The π population of C12 in 2-cyanonaphthalene from density matrices under an energy cap

2-Cyanonaphthalene, C₁₁H₇N, has the SMILES N#Cc1ccc2ccccc2c1, whose order numbers its heavy atoms. It is held planar, with these (y, z) in Å: N1 (−0.68, 4.76), C2 (−0.39, 3.64), C3 (−0.02, 2.25), C4 (1.36, 1.89), C5 (1.72, 0.56), C6 (0.74, −0.47), C7 (1.08, −1.85), C8 (0.10, −2.81), C9 (−1.27, −2.45), C10 (−1.64, −1.13), C11 (−0.65, −0.10), C12 (−1.00, 1.27). Hydrogens lie on the outer bisectors, with C–H = 1.09 Å. Ĥ is the Coulomb Hamiltonian of 8 of its 12 valence π electrons (72 electrons in all are frozen) in 8 orbitals: π₃² π₄² π₅² π₆² of Hartree–Fock (RHF) in 6-31G, and the lowest 4 of the 6 virtual π combinations closest to the STO-3G space. Its rounded integrals define a finite-basis problem, not the continuum one. Energies are in mEh, with totals counted from E(RHF) = −474.908 Eh. The Fock levels are π₃ −449 (19% on N1), π₄ −405, π₅ −338, π₆ −308 (18% each on C10 and C7), π₇ 131 (22% on C12), π₈ 171 (26% on C4), π₉ 261 and π₁₀ 304 (20% on C5). Percentages are uncertified weights of orbitals on atoms and, below, of vectors in excitations i → a of the RHF determinant (only the largest are listed).

ψ is the lowest of 1764 ¹A′ states (in Cs), and A is the π population of C12, the number of electrons in its atomic orbital. Operators are projected on these states. Atomic orbitals are the valence STO-3G functions, projected on all valence π orbitals, inactive ones included, and Löwdin-orthogonalized. Enclose ⟨A⟩ in ψ by semidefinite programs over the 1108 elements of the one- and two-electron density matrices, given the electron number N, the spin S and an upper bound U on the energy. Bounds are rounded outwards. Widths are taken from the printed bounds; other table entries, intermediate steps and diagnostics use unrounded values.

The one-electron matrix of A has the rounded eigenvalues 0 (×7), 0.754, and the frozen electrons add 0.248. Filling the unrounded ones from either end with 4 pairs gives A₋ = 0.24 ≤ A ≤ A₊ = 1.76. Shell by shell, RHF gives 0.2484 (frozen electrons) + 2×0.0299 (π₃) + 2×0.1720 (π₄) + 2×0.0010 (π₅) + 2×0.1512 (π₆) ≈ 0.96. Every state has ⟨O†O⟩ ≥ 0 for O ~ aa (D), a†a† (Q) and a†a (G), and ⟨O†O + OO†⟩ ≥ 0 for aaa (T1). For O ~ a†a that keep its spin and spatial symmetry, the eigenstate ψ also obeys 28 Brillouin equations ⟨[Ĥ, O]⟩ = 0 (B) and, being the lowest, stability, ⟨[O†, [Ĥ, O]]⟩ ≥ 0 (St). So ⟨A⟩ lies between the extremes of A over all density matrices that pass these tests and have ⟨Ĥ⟩ ≤ U; no gap is needed. With U = −64.25, from full CI, verified dual solutions give these intervals, whose widths are in units of 0.00821, the distance from RHF's 0.95647 to the uncertified true 0.96468:
conditions | largest block | seconds | energy ≥ | ⟨A⟩ | width
D and occupations ≤ 2 | 36 | 1.2 | −1575 | [0.24, 1.76] | 190
DQ | 36 | 1.7 | −500 | [0.43, 1.54] | 140
DQG | 64 | 3.4 | −76 | [0.81, 1.12] | 38
DQG + B | 64 | 3.3 | −76 | [0.922, 1.012] | 11
DQG + T1 | 168 | 10 | −67.7 | [0.87, 1.06] | 23
DQG + T1 + B | 168 | 9.4 | −67.7 | [0.944, 0.987] | 5.2

B removes 71% of the DQG width. It cannot raise the energy bound, since the relaxed set is closed under orbital rotations. T1 takes the distance from that bound to U from 11.75 to 3.45, for which a square-root law predicts a width of 0.31×√(3.45/11.75) ≈ 0.17; it is 0.19. Keeping occupations between 0 and 2, DQG + B gives [0.90, 1.04] without D, [0.90, 1.03] without Q and [0.52, 1.46] without G.

On states of this N and S, with the squares O†O sorted by O's spin, the DQG certificates read, with rounded multipliers, A − 0.81 ⪰ 0.00705(U − Ĥ) + squares, whose mean in ψ includes 51% from singlet G, 18% from triplet G and 15% from singlet D; and 1.12 − A ⪰ 0.00700(U − Ĥ) + squares, whose mean in ψ includes 51% from singlet G, 18% from triplet G and 13% from singlet Q. DQG's extreme one-electron density matrices (uncertified) differ most in:
element | of A | at the minimum | in ψ | at the maximum
π₆–π₇ | 0.184 | −0.119 | 0.005 | 0.126
π₄–π₇ | 0.196 | −0.101 | 0.006 | 0.111
π₆–π₉ | 0.157 | −0.078 | 0.003 | 0.079
π₄–π₉ | 0.167 | −0.071 | 0.001 | 0.075
The minimum has |⟨[Ĥ, O]⟩| = 100 for the rotation of π₄ into π₇, and a violated doublet T1 condition, led by a(π₆) a(π₆) a(π₁₀). The maximum has |⟨[Ĥ, O]⟩| = 100 for the rotation of π₄ into π₇, and a violated doublet T1 condition, led by a(π₆) a(π₆) a(π₉).

Looser caps give these intervals, beside the extremes over genuine states under the same cap:
cap U | all ¹A′ states (uncertified) | DQG | DQG + B | DQG + B + St
none | – | [0.24, 1.76] | [0.24, 1.76] | [0.36, 1.62]
0 (RHF) | [0.59, 1.33] | [0.56, 1.37] | [0.82, 1.12] | [0.82, 1.12]
−60.1 (CISD) | [0.87, 1.06] | [0.78, 1.15] | [0.91, 1.02] | [0.91, 1.02]
−64.25 (full CI) | [0.9621, 0.9672] | [0.81, 1.12] | [0.922, 1.012] | [0.922, 1.012]

Under the RHF and CISD caps, DQG + B gives a narrower interval than perfect knowledge of which density matrices belong to states would. With no cap, B and St leave 83% of DQG's interval, and B alone 100%. Every interval contains the RHF value, 0.9565, so the direction of the correlation shift is not decided.